Bazley's matrices for the lowest Dᵒ state of two particles of masses 4/3 and 1 around a charge 2

In the continuum, with a fixed nucleus, in units of 1/2 bohr and 4 hartree,
H = 3p₁²/8 + p₂²/2 − 1/r₁ − 1/r₂ + 1/(2r₁₂).
Bound E, the bottom of the spectrum with L = 2 and odd parity.

Final and intermediate bounds are rounded outwards (lower ones down, upper ones up), with their coefficients rounded in the safe direction. Gaps come from the printed bounds.

1. No repulsion. The lowest Dᵒ levels Eₖ are −2/9 (2p3d), −43/216 (3d2p), −19/96 (2p4d) and −14/75 (2p5d), with the continuum at −1/6, so E ≥ −0.22223. The radial functions, before normalizing, are
2p of particle 1: r·e^(−2r/3); 3d of particle 1: r²e^(−4r/9); 3d of particle 2: r²e^(−r/3); 2p of particle 2: r·e^(−r/2); 4d of particle 2: (12r² − r³)e^(−r/4).

2. The matrix B of r₁₂. With x < y the two radii, r₁₂'s Legendre series contains (x²/(3y) + y)P₀, (x³/(5y²) − x)P₁, (x⁴/(7y³) − x²/(3y))P₂ and (x⁵/(9y⁴) − x³/(5y²))P₃. Call the radial integrals Dₖ. For example, particle 1's 2p cloud, spherically averaged, lies at a mean distance r + 45/(8r) − (45/(8r) + 15/4 + r + r²/9)e^(−4r/3) from a point at radius r.
B₁₁ = D₀ − D₂/5 ≈ 11.2156, with D₀ ≈ 11.1201, D₂ ≈ −0.4773
B₁₂ = D₁/5 − 3D₃/35 ≈ −0.357355, with D₁ ≈ −1.843256, D₃ ≈ −0.131788
B₂₂ = D₀ − D₂/5 ≈ 9.43922, with D₀ ≈ 9.289213, D₂ ≈ −0.750014
B₁₃ = D₀ − D₂/5 ≈ −3.21729, with D₀ ≈ −3.23267, D₂ ≈ −0.07692
B₂₃ = D₁/5 − 3D₃/35 ≈ −0.159935, with D₁ ≈ −0.828354, D₃ ≈ −0.066915
B₃₃ = D₀ − D₂/5 ≈ 21.4078, with D₀ ≈ 21.34903, D₂ ≈ −0.29367

3. Projecting the repulsion. On any span of these states, 1/(2r₁₂) ≥ B⁻¹/2 by Cauchy–Schwarz, while states outside it keep at least the next bare level. With 2p3d alone, B₁₁ ≤ 11.216 gives E ≥ min(−2/9 + 1/(2·11.216), −43/216) = −43/216 ≥ −0.19908.
For more states, let M = 2B + diag(1/(Eₖ − e)). By Sylvester's law of inertia, the projected operator has as many levels below e as there are Eₖ < e, less the number of M's negative pivots. Each M below comes from the rounded B, and its pivots have the same signs with the exact B.
With 3d2p added, at e = −0.19792, above two bare levels, M ≈ [−18.7173, −0.714710; −0.714710, −847.61707] has pivots −18.7, −848. So E ≥ −0.19792, where the unprojected 2p4d stops it.
With 2p4d added, at e = −0.18667, above three bare levels, M ≈ [−5.6964, −0.714710, −6.43458; −0.714710, −61.74023, −0.319870; −6.43458, −0.319870, −46.0996] has pivots −5.70, −61.7, −38.8. So E ≥ −0.18667, where the unprojected 2p5d stops it.

4. A trial state. Couple the orbitals r·e^(−4r) (p) and r²e^(−r) (d), which have ⟨p²⟩ = 16 and 1, and ⟨1/r⟩ = 2 and 1/3.
The first has the potential 1/r − (1/r + 6 + 16r + 64r²/3)e^(−8r), which over the second's radial density (8r⁶/45)e^(−2r) gives F⁰ ≈ 1/3 − 0.000021 − 0.000077 − 0.000143 − 0.000153 ≈ 0.332939. Slater's other integral is F² ≈ 0.028727, and 1/r₁₂ gives F⁰ − F²/5 ≈ 0.327194.
Multiplying the exponents by t gives ⟨H⟩ ≤ 6.5t² − 2.169736t, whose minimum at t ≈ 0.1669 proves E ≤ −0.18106.

Result: −0.18667 ≤ E ≤ −0.18106. Relative to the trial energy's rise above step 1, 0.04117, the gaps are 43.8% (one state), 41.0% (two states) and 13.6% (three states). Removing the outer particle within this sector takes between 0.0575 and 0.0801 hartrees.

Second case. With a fixed nucleus, in units of 1/3 bohr and 9 hartree,
H = 3p₁²/8 + p₂²/2 − 1/r₁ − 1/r₂ + 1/(3r₁₂).

1. No repulsion. As in the last case.

2. The matrix B of r₁₂. As in the last case.

3. Projecting the repulsion. On any span of these states, 1/(3r₁₂) ≥ B⁻¹/3 by Cauchy–Schwarz, while states outside it keep at least the next bare level. With 2p3d alone, B₁₁ ≤ 11.216 gives E ≥ min(−2/9 + 1/(3·11.216), −43/216) = −43/216 ≥ −0.19908.
For more states, let M = 3B + diag(1/(Eₖ − e)).
With 3d2p added, at e = −0.19792, above two bare levels, M ≈ [−7.5017, −1.072065; −1.072065, −838.17785] has pivots −7.50, −838. So E ≥ −0.19792, where the unprojected 2p4d stops it.
With 2p4d added, at e = −0.19308, above three bare levels, M ≈ [−0.6677, −1.072065, −9.65187; −1.072065, −138.51378, −0.479805; −9.65187, −0.479805, −142.5306] has pivots −0.67, −137, −1.36. So E ≥ −0.19308.

4. A trial state. Couple the orbitals r·e^(−11r) (p) and r²e^(−4r) (d), which have ⟨p²⟩ = 121 and 16, and ⟨1/r⟩ = 11/2 and 4/3.
The first has the potential 1/r − (1/r + 33/2 + 121r + 1331r²/3)e^(−22r), which over the second's radial density (131072r⁶/45)e^(−8r) gives F⁰ ≈ 4/3 − 0.000479 − 0.001582 − 0.002707 − 0.002647 ≈ 1.32592. Slater's other integral is F² ≈ 0.21469, and 1/r₁₂ gives F⁰ − F²/5 ≈ 1.28298.
Multiplying the exponents by t gives ⟨H⟩ ≤ 53.375t² − 6.405673t, whose minimum at t ≈ 0.06001 proves E ≤ −0.19219.

Result: −0.19308 ≤ E ≤ −0.19219. Relative to the trial energy's rise above step 1, 0.03004, the gaps are 22.9% (one state), 19.1% (two states) and 3.0% (three states). Removing the outer particle within this sector takes between 0.2297 and 0.2378 hartrees.

Third case. With a fixed nucleus, in units of 1/4 bohr and 16 hartree,
H = 3p₁²/8 + p₂²/2 − 1/r₁ − 1/r₂ + 1/(4r₁₂).

1. No repulsion. As in the last case.

2. The matrix B of r₁₂. As in the last case.

3. Projecting the repulsion. On any span of these states, 1/(4r₁₂) ≥ B⁻¹/4 by Cauchy–Schwarz, while states outside it keep at least the next bare level. With 2p3d alone, B₁₁ ≤ 11.216 gives E ≥ min(−2/9 + 1/(4·11.216), −43/216) ≥ −0.19994.
For more states, let M = 4B + diag(1/(Eₖ − e)).
With 3d2p added, at e = −0.19994, above one bare level, M ≈ [−0.0164, −1.429420; −1.429420, 1192.59007] has pivots −0.016, 1317. So E ≥ −0.19994.
With 2p4d added, at e = −0.19980, above one bare level, M ≈ [0.2638, −1.429420, −12.86916; −1.429420, 1415.30790, −0.639740; −12.86916, −0.639740, 616.6047] has pivots 0.26, 1408, −14.7. So E ≥ −0.19980.

4. A trial state. Couple the orbitals r·e^(−5r) (p) and r²e^(−2r) (d), which have ⟨p²⟩ = 25 and 4, and ⟨1/r⟩ = 5/2 and 2/3.
The first has the potential 1/r − (1/r + 15/2 + 25r + 125r²/3)e^(−10r), which over the second's radial density (1024r⁶/45)e^(−4r) gives F⁰ ≈ 2/3 − 0.000363 − 0.001166 − 0.001943 − 0.001850 ≈ 0.661345. Slater's other integral is F² ≈ 0.123711, and 1/r₁₂ gives F⁰ − F²/5 ≈ 0.636603.
Multiplying the exponents by t gives ⟨H⟩ ≤ 11.375t² − 3.007515t, whose minimum at t ≈ 0.1322 proves E ≤ −0.19879.

Result: −0.1998 ≤ E ≤ −0.19879. Relative to the trial energy's rise above step 1, 0.02344, the gaps are 4.9% (one state), 4.9% (two states) and 4.3% (three states). Removing the outer particle within this sector takes between 0.513 and 0.531 hartrees.